Casimir inequalities for the spin-(½, 1, 1) Heisenberg distorted diamond chain

Each cell n ∈ ℤ has spins aₙ, bₙ and cₙ of lengths ½, 1 and 1 (ħ = 1), and

H = Σₙ [2 (aₙ·bₙ + cₙ·aₙ₊₁) + bₙ·cₙ + 4 (aₙ·cₙ + bₙ·aₙ₊₁)].

Bound the ground-state energy per cell, e, in exact rationals by adding angular momenta.

Bounds and percentage ranges are rounded outwards (lower ends down, upper ends up). The gap and percentages come from the printed bounds.

Averaged over n, let x = ⟨aₙ·bₙ + cₙ·aₙ₊₁⟩/2, y = ⟨bₙ·cₙ⟩ and z = ⟨aₙ·cₙ + bₙ·aₙ₊₁⟩/2, so that e = 4x + y + 8z. A block here is two groups of spins, with one coupling inside each and one between them. The pairs in a group of total length A add up to [A(A + 1) − Σs(s + 1)]/2, and groups of lengths A ≥ B have a scalar product in [−B(A + 1), AB]. A block's lowest level, averaged over its images under the lattice's symmetries, is a linear inequality on the means, and a linear program combines these.

Single bonds give x ≥ −1, y ≥ −2 and z ≥ −1, so e ≥ −4 − 2 − 8 = −14.

Blocks of three spins:
- With b₁ + c₁ of length 0, 1 or 2, 4 a₁·(b₁ + c₁) + b₁·c₁ is at least 0 − 2 = −2, −4 − 1 = −5 or −6 + 1 = −5, so 4x + y + 4z ≥ −5 (the last optimum had −10).
- a₂·(b₁ + c₂) ≥ −½×(2 + 1), so z ≥ −3/4 (was −1).
Then e = (4x + y + 4z) + 4z ≥ −5 − 3 = −8. An optimal point is x = −1/4, y = −1, z = −3/4. Such blocks of four, five or six gain nothing in x, y and z alone.

Bring in the uncoupled p = ⟨bₙ·bₙ₊₁ + cₙ·cₙ₊₁⟩/2 and q = ⟨bₙ·cₙ₊₁⟩, which must cancel in the end:
- With b₁ + c₁ + c₂ of length 0, 1, 2 or 3, 6 a₂·(b₁ + c₁ + c₂) + b₁·c₁ + b₁·c₂ + c₁·c₂ is at least 0 − 3 = −3, −6 − 2 = −8, −9 + 0 = −9 or −12 + 3 = −9, so 6x + y + 12z + p + q ≥ −9.
- With b₁ + c₁ of length 0, 1 or 2, −2 c₂·(b₁ + c₁) + b₁·c₁ is at least 0 − 2 = −2, −2 − 1 = −3 or −4 + 1 = −3, so y − 2p − 2q ≥ −3.
Then e = (2/3)(6x + y + 12z + p + q) + (1/3)(y − 2p − 2q) ≥ −6 − 1 = −7. An optimal point is x = −1/2, y = −1, z = −1/2, p = 1, q = 0.

All two-group blocks of up to six among seven consecutive spins (ordered a₁, b₁, c₁, a₂, …), with 12 unknowns, stay at −7. The uncoupled p and q were picked with hindsight, by trying subsets of the means in this program's certificate.

From above, take products of blocks in which two groups at full length are coupled to their least total spin. The projection theorem gives the moments, and a bond between blocks has their product. Periods of 1, 2 and 3 cells were searched.
- Single spins, repeated every cell: point a₁ up and b₁, c₁ down. Then x = −1/2, y = 1 and z = −1/2, so e ≤ −5.
- Pairs: nothing lower was found.
- Up to five spins, repeated every cell: couple b₁ + c₂ (spin 2) with a₂ to total spin 3/2, pointing up, so that, for example, ⟨b₁·a₂⟩ = −3/4, ⟨bᶻ₁⟩ = 9/10 and ⟨aᶻ₂⟩ = −3/10. Then x = −27/100, y = 81/100 and z = −3/4, so e ≤ −627/100 = −6.27.

Numerically, locally translation-invariant density matrices on 8 spins certify e ≥ −6.663 (2 s for the best cluster tried), and a matrix-product state of bond dimension 32 certifies e ≤ −6.645 (0.9 s). The gap between the rational bounds −7 and −627/100 is 0.730, about 11% of |e| ≈ 6.645. By the numerical bounds, the rational lower bound's own error is 46 to 49% of that gap.

The matrix-product state has x = −0.488, y = 0.963, z = −0.707, p = 0.928 and q = 0.987 (uncertified). Its excess over −7 is the sum of each inequality's slack times its multiplier:

inequality | slack | multiplier | product
6x + y + 12z + p + q ≥ −9 | 0.466 | 2/3 | 0.311
y − 2p − 2q ≥ −3 | 0.133 | 1/3 | 0.044

These products, from the rounded means, add up to 0.355.

With coupling J on the z bonds, e = 4x + y + 2Jz. Keep to coupled pairs. Other blocks then matter too:
- a₂·(c₁ + b₂) ≥ −½×(2 + 1), so x ≥ −3/4.
- (a₁ + b₁ + c₁)² ≥ 3/4 (spin ½ or more) puts its three pairs' sum at or above (3/4 − 3/4 − 2×2)/2, so x + y + z ≥ −2.
- b₁·(a₁ + c₁) ≥ −1×(3/2 + 1), so x + y ≥ −5/2.

J | optimal x, y, z | e ≥
0 to 1/2 | −3/4, −7/4, 1/2 | −19/4 + J
1/2 to 2 | −3/4, −1, −1/4 | −4 − (1/2)J
2 to 8 | −1/4, −1, −3/4 | −2 − (3/2)J